He⁺ in a hard sphere with an axial octupole

In atomic units and without spin, H = ½p² − 2/r + 0.08(2z³ − 3x²z − 3y²z) in the continuum ball r < 3, with ψ = 0 at its wall. Enclose E, the lowest level with L_z = 0. Levels are counted within that sector.

Bounds are rounded outwards (lower ones and floors down, upper ones up). Gaps come from the printed numbers.

Split off U = 0.08(2z³ − 3x²z − 3y²z), which is at least −4.32 in the ball. The rest separates, and local energies bound its first levels:
level | orbital | at least | with U = −4.32
1 | 1s | −1.998 | −6.318
2 | 2p | −0.223 | −4.543
3 | 2s | 0.050 | −4.270
4 | 3d | 0.721 | −3.599
5 | 4f | 1.686 | −2.634
6 | 3p | 1.686 | −2.634
7 | 3s | 2.526 | −1.794
8 | 5g | 2.750 | −1.570
9 | 4d | 3.208 | −1.112
10 | 6h | 3.931 | −0.389
11 | 5f | 4.773 | 0.453

Try f = (3 − r)Y(0, 0), where Y(ℓ, m) are normalized spherical harmonics with Condon–Shortley signs.
  (2z³ − 3x²z − 3y²z)Y(0, 0) = r³[(2√7/7)Y(3, 0)], and ⟨r³⟩ = 135/28.
With ⟨½p²⟩ = 5/9 and ⟨1/r⟩ = 5/6, E ≤ 5/9 − 5/3 ≤ −1.111, and the variance is 1.520. Temple's bound E ≥ ⟨H⟩ − variance/(ρ − ⟨H⟩) needs a floor ρ under level 2 but above ⟨H⟩, and −4.543 is too low.

To raise it, replace U by sU − 4.32(1 − s), so that every level rises with s. A floor ρ for one level then stays valid at larger s. There, each negative root of (H − ρ)v = μ(H − ρ)²v in a basis gives a floor ρ + 1/μ for one of the levels below (Lehmann). With 105 polynomials, and each s chosen beforehand from their Ritz values:
s | floor used | new floors, from level 1 | seconds, given the matrices
0.15 | 0.453 for level 11 | −5.670, −3.898, −3.625, −2.955, −1.992, −1.988, −1.144, −0.921, −0.470, 0.263 | 0.005
0.3 | 0.263 for level 10 | −5.022, −3.260, −2.986, −2.317, −1.359, −1.344, −0.492, −0.269, 0.164 | 0.005
0.35 | 0.164 for level 9 | −4.806, −3.049, −2.774, −2.106, −1.150, −1.131, −0.274, −0.051 | 0.005
0.5 | −0.274 for level 7 | −4.158, −2.421, −2.144, −1.476, −0.529, −0.491 | 0.007
0.7 | −0.529 for level 5 | −3.295, −1.596, −1.314, −0.646 | 0.005
0.85 | −0.646 for level 4 | −2.648, −0.989, −0.700 | 0.004
0.9 | −0.700 for level 3 | −2.432, −0.790 | 0.004
With ρ = −0.790 as the floor for level 2, the single function f gives E ≥ −1.1111 − 1.520/0.3211 ≥ −5.9. Three orthogonal functions, each normalized, do better:
function | row of H | row of H² | coefficient
(3 − r)Y(0, 0) | −1.111, 0.882, 0.402 | 2.754, −1.746, 0.798 | 10
(3 − r)(r − 3/2)Y(0, 0) | 0.882, 0, 0.532 | −1.746, 5.015, 2.526 | −2
r³(3 − r)Y(3, 0) | 0.402, 0.532, 2.139 | 0.798, 2.526, 11.130 | −1
That mixture has ⟨H⟩ ≈ −150.153/105 ≈ −1.430, ⟨H²⟩ ≈ 370.574/105 ≈ 3.529 and variance 1.48, so −3.8 ≤ E ≤ −1.4.

Lehmann's lower bound is Temple's for the best mixture. Here it and Ritz's upper bound use polynomials in r, x, y and z that vanish at the wall, and Δ ≈ 1.61 is the distance to level 2.
degree | functions | Lehmann from −0.790 | Ritz | gap/Δ | seconds, given the matrices
1 | 1 | −5.9 | −1.1 | 3.0 | 0.003
2 | 3 | −3.8 | −1.5 | 1.4 | 0.003
3 | 6 | −3.2 | −1.8 | 0.87 | 0.003
4 | 10 | −2.41 | −1.98 | 0.27 | 0.003
5 | 15 | −2.053 | −1.998 | 0.034 | 0.004
7 | 28 | −2.00085 | −2.00050 | 2.2e-4 | 0.007
9 | 45 | −2.0005196 | −2.0005169 | 1.7e-6 | 0.009
11 | 66 | −2.000517254 | −2.000517163 | 5.7e-8 | 0.006
The first floor, −4.543, is below E itself.

The best function has ⟨2z³ − 3x²z − 3y²z⟩ ≈ −0.0909 (f has 0), and its largest weights are 0.9989 on Y(0, 0), 9.8e-4 on Y(3, 0), 1.5e-5 on Y(2, 0), 5.3e-6 on Y(4, 0) and 4.9e-6 on Y(6, 0) (uncertified).

Scaling the applied field:
factor | steps in s | level 2's floor before | after | lower | upper
0.1 | 1 | −0.655 | −0.224 | −1.99715 | −1.99714
0.3 | 2 | −1.519 | −0.236 | −1.99740 | −1.99739
0.7 | 6 | −3.247 | −0.443 | −1.99873 | −1.99872
1 | 7 | −4.543 | −0.790 | −2.00052 | −2.00051
At factor 1.3 no bound was found.